Tangent bounds for a 3D quantum dot with 8 electrons (5 up, 3 down) at coupling 8

In the 3D continuum and in oscillator units, 8 electrons (5 up, 3 down) have H = Σ (pᵢ² + rᵢ²)/2 + Σ 8/rᵢⱼ, with 28 pairs. Bound the lowest energy E.

Final and intermediate bounds are rounded outwards (lower ones down, upper ones up), with their coefficients rounded in the safe direction. Gaps come from the printed bounds.

1. No repulsion. The shells hold 1, 3, 1 up and 1, 2 down, with seven quanta in all, so E ≥ 7 + 12 = 19.

2. One tangent. 1/r is convex in r², so 1/r ≥ 3/(2d) − r²/(2d³) for any d > 0, which leaves a solvable oscillator. The sum of rᵢⱼ² is the particle number times the sum of squared distances from the centre of mass, so only the relative modes soften, to a frequency Ω. Here Ω² = 1 − 64/d³ and the constant is 336/d. Filling shells, the relative modes give at least (35/2)Ω. At and near the optimized d:
d = 4.12: Ω = √(1 − 64/4.12³) ≥ 0.2913 and E ≥ 3/2 + (35/2)·0.2913 + 336/4.12 ≥ 88.15
d = 5.2: Ω = √(1 − 64/5.2³) ≥ 0.7381 and E ≥ 3/2 + (35/2)·0.7381 + 336/5.2 ≥ 79.03

3. A tangent for each kind of pair. Take d = 4.07 for the 15 ↑↓ pairs, 4.2 for the ten ↑↑ pairs and 4.2 for the three ↓↓ pairs.
The ↑ and ↓ clouds oscillate against each other at √(1 − 64/4.07³) ≥ 0.2251.
Within ↑ there are at least 11 quanta with zero-point motion, at √(1 − 40/4.2³ − 24/4.07³) ≥ 0.3226.
Within ↓ there are at least 5 quanta with zero-point motion, at √(1 − 24/4.2³ − 40/4.07³) ≥ 0.2876.
E ≥ 3/2 + (3/2)·0.2251 + 11·0.3226 + 5·0.2876 + 180/4.07 + 120/4.2 + 36/4.2 ≥ 88.19.

4. Onsager's smearing. Smear each electron over a ball of radius 0.5R, which can only lower the repulsion, and add an opposite ball of charge 8 and radius R at their centre of mass. The field's energy is positive, a ball's own is 0.6Q²/radius, and the big one's potential at a distance s is at least 8(3R² − s²)/(2R³). So Σ 1/rᵢⱼ ≥ C/R − Σ rᵢⱼ²/(2R³), with C = 1.5·8² − 0.3·8²·0.5² − 0.6·8² − 0.6·8/0.5 = 43.2, where step 2 had 42.
R = 4.1: Ω = √(1 − 64/4.1³) ≥ 0.2672 and E ≥ 3/2 + (35/2)·0.2672 + 345.6/4.1 ≥ 90.46

5. A determinant. Fill the unit oscillator's orbitals, labelled by Cartesian quanta: (0,0,0) (1,0,0) (0,1,0) (0,0,1) (1,0,1) for spin up; (0,0,0) (1,0,0) (0,1,0) for spin down. The pair distribution follows from the form factors ⟨a|e^(ik·r)|b⟩, quoted without e^(−x/2), where x = k²/2. Each mode contributes the Laguerre polynomial Lₙ(y) on the diagonal, and the squared modulus (m!/n!)y^(n−m)[Lₘ^(n−m)(y)]² between m < n quanta, with y half the square of that component of k. The squared form factors between different orbitals average to x/3 for (0,0,0)(1,0,0), (0,0,0)(0,1,0), (0,0,0)(0,0,1); x²/15 for (0,0,0)(1,0,1), (1,0,0)(0,1,0), (1,0,0)(0,0,1), (0,1,0)(0,0,1); x/3 − 2x²/15 + x³/35 for (1,0,0)(1,0,1), (0,0,1)(1,0,1); x³/105 for (0,1,0)(1,0,1).
Averaged over directions, the square of the diagonal form factors' sum is 64 − 112x/3 + 6.6x² − 34x³/105 + x⁴/105.
Exchange removes the sum of all squared moduli, 5 + 19x²/15 + 2x³/105 + x⁴/105 (spin up) and 3 + 8x²/15 (spin down).
Halving the rest, Σ⟨e^(ik·rᵢⱼ)⟩ = (28 − 56x/3 + 2.4x² − 6x³/35)e^(−x). By Fourier transformation, xʲe^(−x) adds to ⟨rˢ⟩ the Gaussian's value times (−s/2)(1 − s/2)…(j − 1 − s/2).
In Σ⟨1/rᵢⱼ⟩ the powers of x count as 1, 1/2, 3/4, 15/8 times √(2/π), which gives (28 − 28/3 + 1.8 − 9/28)·√(2/π) ≤ 16.074.
No particle can lose a quantum, so the centre of mass is in its ground state, and the relative motion has the oscillator energy 7 + 21/2 = 35/2, half of it kinetic.

6. The upper bound. Stretching only the relative coordinates by t gives ⟨H⟩ ≤ 3/2 + 35/(4t²) + 35t²/4 + 128.60/t. At t = 2, E ≤ 102.99.

Result: 90.46 ≤ E ≤ 102.99. Relative to the trial energy's rise above step 1, 83.99, the gaps are 17.7% (one tangent), 17.6% (tangents by spin) and 14.9% (Onsager). The trial state's pairs have an rms distance of 2·√(8·(35/2)/28) ≈ 4.47 and a mean 1/r of 0.287, where step 2's tangent at d = 4.12 credits them with 0.221.

The smearing and the same determinant at other couplings, with gaps relative to the upper bound's rise above 19:
Coupling 1.6: 37.485 ≤ 3/2 + (35/2)·√(1 − 12.8/2.8³) + 69.12/2.8 ≤ E ≤ 3/2 + (35/4)(1.3² + 1/1.3²) + 25.7184/1.3 ≤ 41.249, a gap of 16.9%
Coupling 4.8: 66.49 ≤ 3/2 + (35/2)·√(1 − 38.4/3.56³) + 207.36/3.56 ≤ E ≤ 3/2 + (35/4)(1.7² + 1/1.7²) + 77.1552/1.7 ≤ 75.21, a gap of 15.5%
Coupling 12: 116.70 ≤ 3/2 + (35/2)·√(1 − 96/4.66³) + 518.4/4.66 ≤ E ≤ 3/2 + (35/4)(2.25² + 1/2.25²) + 192.888/2.25 ≤ 133.26, a gap of 14.5%
Coupling 20: 162.01 ≤ 3/2 + (35/2)·√(1 − 160/5.5³) + 864/5.5 ≤ E ≤ 3/2 + (35/4)(2.7² + 1/2.7²) + 321.48/2.7 ≤ 185.56, a gap of 14.1%
Coupling 40: 255.0 ≤ 3/2 + (35/2)·√(1 − 320/6.86³) + 1728/6.86 ≤ E ≤ 3/2 + (35/4)(3.3² + 1/3.3²) + 642.96/3.3 ≤ 292.5, a gap of 13.7%

Second case. 8 electrons (5 up, 3 down) have H = Σ (pᵢ² + rᵢ²)/2 + Σ 1/rᵢⱼ, with 28 pairs.

1. No repulsion. As in the last case.

2. One tangent. Here Ω² = 1 − 8/d³ and the constant is 42/d. Filling shells, the relative modes give at least (35/2)Ω. At and near the optimized d:
d = 2.3: Ω = √(1 − 8/2.3³) ≥ 0.5852 and E ≥ 3/2 + (35/2)·0.5852 + 42/2.3 ≥ 30.00
d = 2.6: Ω = √(1 − 8/2.6³) ≥ 0.7381 and E ≥ 3/2 + (35/2)·0.7381 + 42/2.6 ≥ 30.57
d = 3.3: Ω = √(1 − 8/3.3³) ≥ 0.8816 and E ≥ 3/2 + (35/2)·0.8816 + 42/3.3 ≥ 29.65

3. A tangent for each kind of pair. Take d = 2.5 for the 15 ↑↓ pairs, 2.7 for the ten ↑↑ pairs and 2.6 for the three ↓↓ pairs.
The ↑ and ↓ clouds oscillate against each other at √(1 − 8/2.5³) ≥ 0.6985.
Within ↑ there are at least 11 quanta with zero-point motion, at √(1 − 5/2.7³ − 3/2.5³) ≥ 0.7442.
Within ↓ there are at least 5 quanta with zero-point motion, at √(1 − 3/2.6³ − 5/2.5³) ≥ 0.7136.
E ≥ 3/2 + (3/2)·0.6985 + 11·0.7442 + 5·0.7136 + 22.5/2.5 + 15/2.7 + 4.5/2.6 ≥ 30.58.

4. Onsager's smearing. Smear each electron over a ball of radius 0.5R, which can only lower the repulsion, and add an opposite ball of charge 8 and radius R at their centre of mass. The field's energy is positive, a ball's own is 0.6Q²/radius, and the big one's potential at a distance s is at least 8(3R² − s²)/(2R³). So Σ 1/rᵢⱼ ≥ C/R − Σ rᵢⱼ²/(2R³), with C = 1.5·8² − 0.3·8²·0.5² − 0.6·8² − 0.6·8/0.5 = 43.2, where step 2 had 42.
R = 2.6: Ω = √(1 − 8/2.6³) ≥ 0.7381 and E ≥ 3/2 + (35/2)·0.7381 + 43.2/2.6 ≥ 31.03

5. A determinant. As in the last case.

6. The upper bound. Stretching only the relative coordinates by t gives ⟨H⟩ ≤ 3/2 + 35/(4t²) + 35t²/4 + 16.074/t. At t = 1.2, E ≤ 33.58.

Result: 31.03 ≤ E ≤ 33.58. Relative to the trial energy's rise above step 1, 14.58, the gaps are 20.6% (one tangent), 20.6% (tangents by spin) and 17.5% (Onsager). The trial state's pairs have an rms distance of 1.2·√(8·(35/2)/28) ≈ 2.68 and a mean 1/r of 0.478, where step 2's tangent at d = 2.6 credits them with 0.373.

The smearing and the same determinant at other couplings, with gaps relative to the upper bound's rise above 19:
Coupling 0.2: 21.5653 ≤ 3/2 + (35/2)·√(1 − 1.6/2.3³) + 8.64/2.3 ≤ E ≤ 3/2 + (35/4)(1.045² + 1/1.045²) + 3.2148/1.045 ≤ 22.1443, a gap of 18.4%
Coupling 0.6: 26.442 ≤ 3/2 + (35/2)·√(1 − 4.8/2.44³) + 25.92/2.44 ≤ E ≤ 3/2 + (35/4)(1.13² + 1/1.13²) + 9.6444/1.13 ≤ 28.061, a gap of 17.9%
Coupling 1.5: 36.445 ≤ 3/2 + (35/2)·√(1 − 12/2.74³) + 64.8/2.74 ≤ E ≤ 3/2 + (35/4)(1.3² + 1/1.3²) + 24.111/1.3 ≤ 40.012, a gap of 17.0%
Coupling 2.5: 46.420 ≤ 3/2 + (35/2)·√(1 − 20/3.03³) + 108/3.03 ≤ E ≤ 3/2 + (35/4)(1.44² + 1/1.44²) + 40.185/1.44 ≤ 51.770, a gap of 16.3%
Coupling 5: 68.10 ≤ 3/2 + (35/2)·√(1 − 40/3.6³) + 216/3.6 ≤ E ≤ 3/2 + (35/4)(1.73² + 1/1.73²) + 80.37/1.73 ≤ 77.07, a gap of 15.4%